A spin-1 Coulomb problem with Weyl spin–orbit coupling, in a Zeeman field

In effective atomic units, H = ½p² + 1.5S·p − 0.2S_z − 1/r, with spin-1 matrices S. Enclose E, the lowest level with J_z = L_z + S_z = 1, in the 3D continuum.

Bounds, including intermediate ones, are rounded outwards (lower ones down, upper ones up). Gaps and percentages come from the printed numbers.

Without the attraction, H₀ has the lowest band ½p² − √((1.5p_x)² + (1.5p_y)² + (1.5p_z − 0.2)²). At its minimum the spin lies along the field, and the energy is E₀ = −1.5²/2 − 0.2 = −1.325.

Absorbing the coupling into a matrix gauge field costs at most (2.25 + 2.25)/2, so the diamagnetic inequality gives E ≥ −0.5 − 2.25 − 0.2 = −2.95. Giving 0.195p² to the attraction puts its lowest level in this sector, n = 1, at −0.5/0.39. Then the band of H₀ − 0.195p² starts at −1.5²/1.22 − 0.2 ≥ −2.0443. Together, E ≥ −3.3264. From above, the trial function e^(−λr) with nℓ, m, spin = 1s, 0, +1 has ⟨H⟩ = 0.5λ² − λ − 0.2, and λ = 1 gives E ≤ −0.7.

To prove E ≥ ε, show that H − ε has no negative eigenvalue. For a share t of the kinetic energy, write H − ε = [t(p² + λ²)/2 − 1/r] + W. The bracket is diagonal in the Sturmians, which are Coulomb functions with the common exponent λ and ⟨1/r⟩ = 1, here times i^ℓ. Its entries are tλn − 1, with n = radial nodes + ℓ + 1, so only the first few are negative. If W ≥ 0, then W ≥ WP(PWP)⁻¹PW for any projector P (Aronszajn), and with P on a few Sturmians that leaves a finite matrix. For one function φ, with w = ⟨s, Wφ⟩ on each Sturmian s, the determinant changes sign, so that one negative eigenvalue is lifted, if ⟨φ, Wφ⟩ + Σw²/(tλn − 1) < 0. Sturmians left out of a table have w = 0.

Take t = 0.32, λ = 2.2 and ε = −2.63. Then the band of H₀ − 0.16p² starts at −1.5²/1.36 − 0.2 ≥ −1.85442. That is at least ε + tλ²/2 = −1.8556, so W ≥ 0. For the single Sturmian φ with nℓ, m, spin = 1s, 0, +1,
  Wφ = [1.496/r + 0.21 + 1.5S·p − 0.2S_z]φ.
The table has each operator's element between s and φ at λ = 1. By scaling, w is their sum with the weights 0.21/2.2 ≈ 0.095455, 1.5 and −0.2/2.2 ≈ −0.090909, plus 1.496 for s = φ.
s (nℓ, m, spin) | overlap | S·p | S_z | w | tλn − 1 | w²/(tλn − 1)
1s, 0, +1 | 1 | 0 | 1 | 1.501 | −0.296 | −7.611
2s, 0, +1 | −√2/2 | 0 | −√2/2 | −0.003215 | 0.408 | 2.5e-5
2p, 1, 0 | 0 | −√2/2 | 0 | −1.061 | 0.408 | 2.759
2p, 0, +1 | 0 | √2/2 | 0 | 1.061 | 0.408 | 2.759
The last column and ⟨φ, Wφ⟩ = 1.501 add up to −0.59 < 0. That lifts the bracket's only negative entry, so E ≥ −2.63.

A mixture φ = Σ c·s does better, at t = 0.38, λ = 1.5 and ε = −2.45. Then the band of H₀ − 0.19p² starts at −1.5²/1.24 − 0.2 ≥ −2.01452. That covers ε + tλ²/2 = −2.0225. With ⟨X⟩ for ⟨s, Xφ⟩ at λ = 1.5,
  w = ⟨s, Wφ⟩ = 0.93·n·c + 1.325⟨1⟩ + 1.5⟨S·p⟩ − 0.2⟨S_z⟩.
s (nℓ, m, spin) | c | ⟨1⟩ | ⟨S·p⟩ | ⟨S_z⟩ | w | tλn − 1 | w²/(tλn − 1)
1s, 0, +1 | 8 | 4.8619 | −2.8284 | 4.8619 | 8.6670 | −0.43 | −174.69
2s, 0, +1 | 1 | −2.4379 | 0 | −2.4379 | −0.88264 | 0.14 | 5.5647
2p, 1, 0 | 2 | 2.6667 | −5.6569 | 0 | −1.2320 | 0.14 | 10.842
2p, 0, +1 | −2 | −2.6667 | 5.6569 | −2.6667 | 1.7653 | 0.14 | 22.259
3s, 0, +1 | 0 | −0.81650 | 1.6330 | −0.81650 | 1.5309 | 0.71 | 3.3009
3p, 1, 0 | 0 | −1.3333 | −1.0000 | 0 | −3.2666 | 0.71 | 15.029
3p, 0, +1 | 0 | 1.3333 | 1.0000 | 1.3333 | 3.0000 | 0.71 | 12.676
3d, 2, −1 | 0 | 0 | −2.8284 | 0 | −4.2426 | 0.71 | 25.352
3d, 1, 0 | 0 | 0 | 2.0000 | 0 | 3.0000 | 0.71 | 12.676
3d, 0, +1 | 0 | 0 | −1.1547 | 0 | −1.7321 | 0.71 | 4.2256
Here Σ cw = 62.46 and the last column sums to −62.76. Their total is negative, so E ≥ −2.45.

Now P takes all Sturmians with n ≤ N. The upper bound is Rayleigh–Ritz's in the same shells, with its own λ, and both are checked in interval arithmetic.
N | functions | λ | t | lower | upper | gap/binding | seconds, given λ
1 | 1 | 2.2 | 0.32 | −2.63 | −0.7 | 2.1 | 0.009
2 | 4 | 2.1 | 0.285 | −2.41 | −1.85 | 0.60 | 0.01
3 | 10 | 2.1 | 0.26 | −2.294 | −2.200 | 0.10 | 0.009
5 | 31 | 2.1 | 0.25 | −2.2548 | −2.2494 | 0.0058 | 0.01
7 | 64 | 2.1 | 0.25 | −2.25247 | −2.25219 | 3.0e-4 | 0.01
10 | 136 | 2.1 | 0.25 | −2.2523502 | −2.2523473 | 3.1e-6 | 0.03
14 | 274 | 2.1 | 0.25 | −2.2523489210 | −2.2523489156 | 5.8e-9 | 0.09
The binding energy obeys 0.9273489156 ≤ E₀ − E ≤ 0.9273489210, and relative gaps use its lower end. The earlier lower bounds fall short of the best upper one by 75% (diamagnetic inequality), 116% (shared kinetic energy), 41% (one-function projection) and 21% (mixture).

Perturbation theory from −1/2 adds −0.2 at first order, and −2.25 (ℓ = 1) at second order. Its total, −2.950, is below the best lower bound by 75% of the binding energy.

Keeping only the lowest angular momenta, at N = 7 and the same λ, with t searched afresh:
max ℓ | its weight in ψ at N = 14 (uncertified) | lower | upper
0 | 0.47554 | −2.61 | −0.6
1 | 0.43085 | −2.41 | −1.93
2 | 0.09214 | −2.2547 | −2.2493
3 | 0.00145 | −2.25248 | −2.25216
4 | 1.6e-5 | −2.25247 | −2.25219

The best Ritz function's moments (uncertified), with the first trial's in brackets, are ⟨1/r⟩ ≈ 1.41 (1.00), ⟨r⟩ ≈ 1.00 (1.50), ⟨S·p⟩ ≈ −1.87 (0) and ⟨S_z⟩ ≈ 0.729 (1.00).

Other levels, bounded the same way:
sector | level | lower | upper | level − E ≥ | ≤
J_z = 0 | 1 | −2.13263 | −2.13262 | 0.11971 | 0.11973
J_z = 2 | 1 | −1.74095 | −1.74093 | 0.51139 | 0.51142
J_z = −1 | 1 | −2.00513 | −2.00511 | 0.24721 | 0.24724

The sector's lowest level of H + gS_z is concave in g, and its slope is the mean ⟨S_z⟩. So the chords between lower bounds at ±g and E ≤ −2.2523489156 enclose that mean.
g | lower at g | lower at −g | mean ≥ | ≤
0.06 | −2.2093441206 | −2.2967242363 | 0.716 | 0.740
0.006 | −2.2479836400 | −2.2567278773 | 0.7275 | 0.7299
0.0006 | −2.2519117745 | −2.2527862043 | 0.72856 | 0.72882